Blume–Capel model on the stuffed kagome lattice, with J₁, J₁′ and D

The infinite stuffed kagome lattice consists of the integer points (x, y), of type A where x and y are both even and B elsewhere, with metric R² = x² + xy + y². Each site has a spin S = 0 or ±1, and H = Σ J SᵢSⱼ + Σ D Sᵢ², counting each pair once, with couplings labelled by symmetry class.

class | R² | example | pairs per site
1 | 1 | (0,0) to (1,0), A–B | 3/2
1′ | 1 | (1,0) to (0,1), B–B | 3/2

Bound the ground-state energy per site, E₀, for (J₁, J₁′, D) = (1, 1, 1), (−2, 1, 1), (3, 1, 3) and (−12, 5, 8).

With spatial averages Q = ⟨S²⟩ and C = ⟨SᵢSⱼ⟩, the energy per site is E = (3/2)J₁C₁ + (3/2)J₁′C₁′ + (1/4)DQ_A + (3/4)DQ_B. An inequality that holds in every state of a small cluster can be averaged over all the cluster's symmetry images. That makes it a linear constraint on these moments in any configuration, periodic or not. Below, a, b, c, … are the values on a cluster's sites, in order, and brackets give the classes of their pairs. Each step adds a constraint that the last optimum violates, and minimizes E again. The steps were picked from a wider search, with the final certificate known.

For (1, 1, 1), E = (1/4)Q_A + (3/4)Q_B + (3/2)C₁ + (3/2)C₁′. Term by term, E ≥ −3 at the moments (Q_A, Q_B, C₁, C₁′) = (0, 0, −1, −1).
On the pair a (0,0), b (1,0) [types AB; in class 1], b² + ab ≥ 0 in all 3² states, so L₁ = Q_B + C₁ ≥ 0. It was −1 at the last optimum; now linear programming gives E ≥ −9/4 at (0, 1, −1, −1).
On the sites of L₁, a² + ab ≥ 0 in all 3² states, so L₂ = Q_A + C₁ ≥ 0. It was −1; now E ≥ −2 at (1, 1, −1, −1).
On the equilateral triangle a (0,0), b (1,0), c (0,1) [types ABB; ab, ac in class 1; bc in 1′], b² + c² + ab + ac + 2bc ≥ 0 in all 3³ states, so L₃ = Q_B + C₁ + C₁′ ≥ 0. It was −1; now E ≥ −3/4 at (0, 1, 0, −1).
On (1,0), (0,1), (1,1) [types BBB; all pairs in class 1′], a² + b² + c² + 2ab + 2ac + 2bc ≥ 0 in all 3³ states, so L₄ = Q_B + 2C₁′ ≥ 0. It was −1; now E ≥ −5/8 at (1/2, 1, −1/2, −1/2).
On the sites of L₃, ab + ac + bc ≥ −1 in all 3³ states, so L₅ = 1 + 2C₁ + C₁′ ≥ 0. It was −1/2; now E ≥ −5/12 at (1/3, 2/3, −1/3, −1/3).
On the sites of L₃, 2a² + b² + c² + 3ab + 3ac + 2bc ≥ 0 in all 3³ states, so L₆ = Q_A + Q_B + 3C₁ + C₁′ ≥ 0. It was −1/3; now E ≥ −1/3 at (2/3, 2/3, −1/3, −1/3).
The certificate is E + 1/3 = (1/12)L₃ + (5/12)L₄ + (1/3)L₅ + (1/4)L₆, in which no term is negative. From above, a search of periodic cells suggests S = −1 where x − y ≡ 0 mod 3; S = +1 for 1; otherwise S = 0 (12-site √3×√3 cell). Per cell SᵢSⱼ sums to −6 over 18 and −6 over 18 pairs, which matches the optimum, so E₀ = −1/3.
Relative to the ordering energy (a uniformly random configuration’s energy minus this one’s), 2/3 + 1/3 = 1, the gap went 267%, 192%, 167%, 42%, 29%, 8.3%, 0, and dropping one constraint reopens it to 1.7% (L₃), 42% (L₄), 17% (L₅) or 8.3% (L₆). For general couplings the multipliers are (6J₁ − 12J₁′ + 7D)/12 on L₃, (12J₁′ − 6J₁ − D)/12 on L₄, (3J₁ + 3J₁′ − 4D)/6 on L₅ and D/4 on L₆. Varying J₁′ alone, the proof holds for 7/12 ≤ J₁′ ≤ 13/12.

For (−2, 1, 1), E = (1/4)Q_A + (3/4)Q_B − 3C₁ + (3/2)C₁′. With L₁ to L₆, E ≥ −3 at (0, 0, 1, 0).
On the sites of L₁, a² − ab ≥ 0 in all 3² states, so L₇ = Q_A − C₁ ≥ 0. It was −1; now E ≥ −11/4 at (1, 0, 1, 0).
On the sites of L₃, −ab − ac + bc ≥ −1 in all 3³ states, so L₈ = 1 − 2C₁ + C₁′ ≥ 0. It was −1; now E ≥ −11/8 at (1/2, 0, 1/2, 0).
On the sites of L₃, 2a² + b² + c² − 3ab − 3ac + 2bc ≥ 0 in all 3³ states, so L₉ = Q_A + Q_B − 3C₁ + C₁′ ≥ 0. It was −1; now E ≥ −19/20 at (1, 2/5, 2/5, −1/5).
On the sites of L₃, b² + c² − ab − ac + 2bc ≥ 0 in all 3³ states, so L₁₀ = Q_B − C₁ + C₁′ ≥ 0. It was −1/5; now E ≥ −7/8 at (1, 1/2, 1/2, 0).
On a (0,0), b (1,0), c (2,0), d (0,1), e (1,1), f (0,2) [types ABABBA], add these lines, whose means follow the arrows:
  b² + d² + e² → 3Q_B
  −(ab + ad + bc + ce + df + ef) → −6C₁
  bd + be + de → 3C₁′
Over 3⁶ states the least sum is −1, so L₁₁ = 1 + 3Q_B − 6C₁ + 3C₁′ ≥ 0. It was −1/2; now E ≥ −5/6 at (2/3, 2/3, 1/3, −1/3).
The certificate is E + 5/6 = (1/16)L₄ + (11/16)L₈ + (1/4)L₉ + (7/48)L₁₁. Take S = −1 at (0,0), (0,1), (3,1), (1,2); S = +1 at (2,0), (3,0), (1,1), (0,3); otherwise S = 0, with periods (2,2), (−2,4) (12-site √3×√3 cell). Per cell SᵢSⱼ sums to 6 over 18 and −6 over 18 pairs, which matches the optimum, so E₀ = −5/6.
Relative to the ordering energy, 2/3 + 5/6 = 3/2, the gap went 144%, 128%, 36%, 7.8%, 2.8%, 0, and dropping one constraint reopens it to 15% (L₈), 5.6% (L₉) or 2.8% (L₁₁). Dropping just L₄ costs nothing. As C₁′ = −1/3 + (1/2)L₄ + (1/2)L₈ − (1/6)L₁₁, any configuration within ε of E₀ has −1/3 − (8/7)ε ≤ C₁′ ≤ −1/3 + 8ε.

For (3, 1, 3), E = (3/4)Q_A + (9/4)Q_B + (9/2)C₁ + (3/2)C₁′. With L₁ to L₁₁, E ≥ −3/8 at (1, 1/2, −1/2, 0).
On the sites of L₁₁, add:
  b² + d² + e² → 3Q_B
  ab + ad + bc + ce + df + ef → 6C₁
  bd + be + de → 3C₁′
Over 3⁶ states the least sum is −1, so L₁₂ = 1 + 3Q_B + 6C₁ + 3C₁′ ≥ 0. It was −1/2; now E ≥ −1/4 at (2/3, 1/3, −1/3, 0).
The certificate is E + 1/4 = (3/4)L₁ + (3/4)L₆ + (1/4)L₁₂. Take S = −1 at (0,0); S = 0 at (0,1); otherwise S = +1, with periods (2,0), (0,2) (4-site cell). Per cell SᵢSⱼ sums to −4 over 6 and 2 over 6 pairs, and the moments are (1, 2/3, −2/3, 1/3), so E₀ = −1/4.
Relative to the ordering energy, 2 + 1/4 = 9/4, the gap went 5.6%, 0, and dropping one constraint reopens it to 22% (L₁), 11% (L₆) or 5.6% (L₁₂).

For (−12, 5, 8), E = 2Q_A + 6Q_B − 18C₁ + (15/2)C₁′. With L₁ to L₁₂, E ≥ −7/2 at (1, 2/3, 2/3, 1/3).
The certificate is E + 7/2 = (3/2)L₈ + 3L₉ + L₁₁ + (1 − Q_A). Take S = 0 at (1,1); otherwise S = +1, with periods (2,0), (0,2) (4-site cell). Per cell SᵢSⱼ sums to 4 over 6 and 2 over 6 pairs, which matches the optimum, so E₀ = −7/2.
Relative to the ordering energy, 16/3 + 7/2 = 53/6, dropping one constraint reopens the gap to 5.7% (L₈), 11% (L₉) or 5.7% (L₁₁). For general couplings the multipliers are (6J₁′ − 3D)/4 on L₈, (−3J₁ − 6J₁′)/2 on L₉, (2J₁ + 4J₁′ + D)/4 on L₁₁ and (−6J₁ − 12J₁′ − D)/4 on (1 − Q_A). Varying J₁′ alone, the proof holds for 4 ≤ J₁′ ≤ 16/3. Below 4 the structure is beaten by S = −1 everywhere, with moments (1, 1, 1, 1). Above 16/3 it is beaten by S = −1 at (0,0), (0,1), (3,1), (1,2); S = +1 at (2,0), (3,0), (1,1), (0,3); otherwise S = 0, with periods (2,2), (−2,4) (12-site √3×√3 cell), with moments (2/3, 2/3, 1/3, −1/3).

The searches whose results were kept took 0.2 s.